Density-matrix conditions for an 11-dot piece of the triangular lattice in the extended Hubbard model

The dots, with one orbital each, lie on a triangular grid:

   1   2   3   4
 5       6       7
   8   9  10  11

The 14 nearest-neighbour bonds are 1–2–3–4, 8–9–10–11, 1–5, 2–6, 3–6, 4–7, 5–8, 6–9, 6–10 and 7–11. The Hamiltonian is H = −t Σ hᵢⱼ + U Σ nᵢ↑nᵢ↓ + Σ Vᵢⱼnᵢnⱼ, where hᵢⱼ = Σσ (c†ᵢσ cⱼσ + h.c.) hops along a bond. Here t = 1 and U = 6, so energies are in units of t. The last sum has each pair of dots once. At r spacings apart, Vᵢⱼ is 2/r rounded to 0.01.

We bound E₀, the lowest energy of this finite lattice model with 11 electrons and any spin, by minimizing ⟨H⟩ under conditions that every two-electron density matrix obeys. The dual solutions are verified in interval arithmetic.

Bounds are rounded outwards (lower ones down, upper ones up, after a tiny safety margin that can shift even round values). Gaps, gains and their percentages come from the printed numbers.

The one-electron levels are −2.861, −1.618 (twice), −1.254, −0.618, 0.618 (twice), 1.115, 1.618 and 2 (twice), so 11 free electrons leave an open shell, with one in the two orbitals at 0.618. The best determinant found gives E₀ ≤ 58.459 and a Lanczos vector of spin 1/2 over 213,444 determinants gives E₀ ≤ 56.876, a correlation energy of 1.583.

Averaged over spin rotations and the four permutations of the dots that preserve H, the one- and two-electron density matrices have 1033 distinct entries, which fix ⟨H⟩ and are tied by ⟨Σnᵢ⟩ = 11 and ⟨c†c(Σnᵢ − 11)⟩ = 0. Condition D asks for ⟨A†A⟩ ≥ 0 for every combination A of products cc, which gives blocks of 66 singlet and 55 triplet pairs. Alone, it lets all 55 electron pairs take the ground state of two electrons with the one-body terms divided by 10. That energy is at least 0.2414 for a singlet and 0.2415 for a triplet, so E₀ ≥ 55×(0.2414) = 13.2770. This puts 5.65 electrons in one orbital.

Q does the same for c†c†, and G for c†c less a constant, with 121 charge and 121 spin operators. T1 and T2 ask for ⟨A†A + AA†⟩ ≥ 0 with A made of ccc or of c†cc, in which three-electron terms cancel. Here their terms lie on at most two dots or on one of the 20 connected triples. Symmetry splits the blocks further.

conditions | largest block | seconds | E₀ ≥ | gap/correlation energy
DQ | 22 | 1 | 42.899 | 883%
DG | 33 | 2.3 | 55.540 | 84%
DQG | 33 | 2.7 | 55.987 | 56%
DQG + T1 | 39 | 3.8 | 56.160 | 45%
DQG + T2 terms within a bond | 33 | 3.5 | 55.989 | 56%
DQG + T2 terms on any two dots | 91 | 4.0 | 56.161 | 45%
DQG + T1 + T2 | 121 | 7.7 | 56.338 | 34%
DQG at Sᶻ = ½, without the spin average | 65 | 36 | 56.087 | 50%

The optima found violate the missing conditions by these lowest eigenvalues, for A with a unit vector of coefficients over distinct products of spin orbitals.

optimum | Q (singlet, triplet) | G (charge, spin) | T1 (spin ½, 3/2) | T2 (spin ½, 3/2)
D | −4.5, −4.5 | −25, −25 | −4.3, −1.7 | −16, −15
DQ | imposed | −4.5, −2.8 | −0.50, −0.50 | −4.5, −1.1
DG | −0.11, −0.074 | imposed | −0.064, −0.0075 | −0.093, −0.038
DQG | imposed | imposed | −0.026, −0.00085 | −0.030, −0.028
DQG + T1 | imposed | imposed | imposed | −0.019, −0.022

A most violated T2 operator at the DQG optimum has 22%, 63% and 15% of its weight on one, two and three dots. Of the 0.351 that T1 and T2 gain together, T1 alone brings 49% and T2 within bonds 1%. Taking one block out of DQG lowers its unrounded bound by 10.249 for G's charge block, 0.473 for G's spin block, 0.328 for Q's singlets, 0.231 for D's singlets, 0.029 for Q's triplets and 0.001 for D's triplets. Some of the uncertified optimal moments compare with the symmetry-averaged trial state's as follows.

moment | DQ | DQG | all five | trial state
⟨n₁⟩ | 1.000 | 1.126 | 1.134 | 1.125
⟨n₂⟩ | 1.000 | 0.910 | 0.904 | 0.908
⟨n₅⟩ | 1.000 | 1.124 | 1.123 | 1.135
⟨n₆⟩ | 1.000 | 0.609 | 0.603 | 0.601
⟨n₁↑n₁↓⟩ | 0.000 | 0.179 | 0.197 | 0.200
⟨n₂↑n₂↓⟩ | 0.000 | 0.077 | 0.089 | 0.101
⟨n₅↑n₅↓⟩ | 0.000 | 0.177 | 0.187 | 0.194
⟨n₆↑n₆↓⟩ | 0.000 | 0.023 | 0.033 | 0.042
⟨h₁₂⟩ | 0.000 | 0.979 | 1.031 | 1.170
⟨h₁₅⟩ | 0.000 | 0.986 | 0.997 | 0.932
⟨h₂₃⟩ | 0.000 | 0.860 | 0.837 | 0.668
⟨h₂₆⟩ | 0.000 | 0.783 | 0.795 | 0.786
⟨S₁·S₂⟩ | 0.000 | −0.272 | −0.273 | −0.324
⟨S₁·S₅⟩ | 0.000 | −0.290 | −0.267 | −0.224
⟨S₂·S₃⟩ | 0.000 | −0.191 | −0.174 | −0.081
⟨S₂·S₆⟩ | 0.000 | −0.135 | −0.124 | −0.115
natural occupation 5 | 1.000 | 1.736 | 1.785 | 1.775
natural occupation 6 | 1.000 | 0.735 | 0.753 | 0.975
natural occupation 7 | 1.000 | 0.604 | 0.561 | 0.284

As the electron number N varies, the first three rungs give these lower bounds.

N | best determinant | trial spin | E₀ ≤ | DQ | DG | DQG | last gap/correlation energy
7 | 14.477 | 1/2 | 13.215 | 8.885 | 12.570 | 12.649 | 45%
8 | 22.582 | 0 | 21.235 | 15.125 | 20.541 | 20.643 | 44%
9 | 32.253 | 1/2 | 30.914 | 22.463 | 30.220 | 30.313 | 45%
10 | 43.810 | 0 | 42.469 | 31.102 | 41.820 | 41.941 | 39%
11 | 58.459 | 1/2 | 56.876 | 42.899 | 55.540 | 55.987 | 56%
12 | 74.063 | 0 | 72.834 | 62.036 | 71.107 | 71.893 | 77%
13 | 91.552 | 1/2 | 90.348 | 82.314 | 88.398 | 89.456 | 74%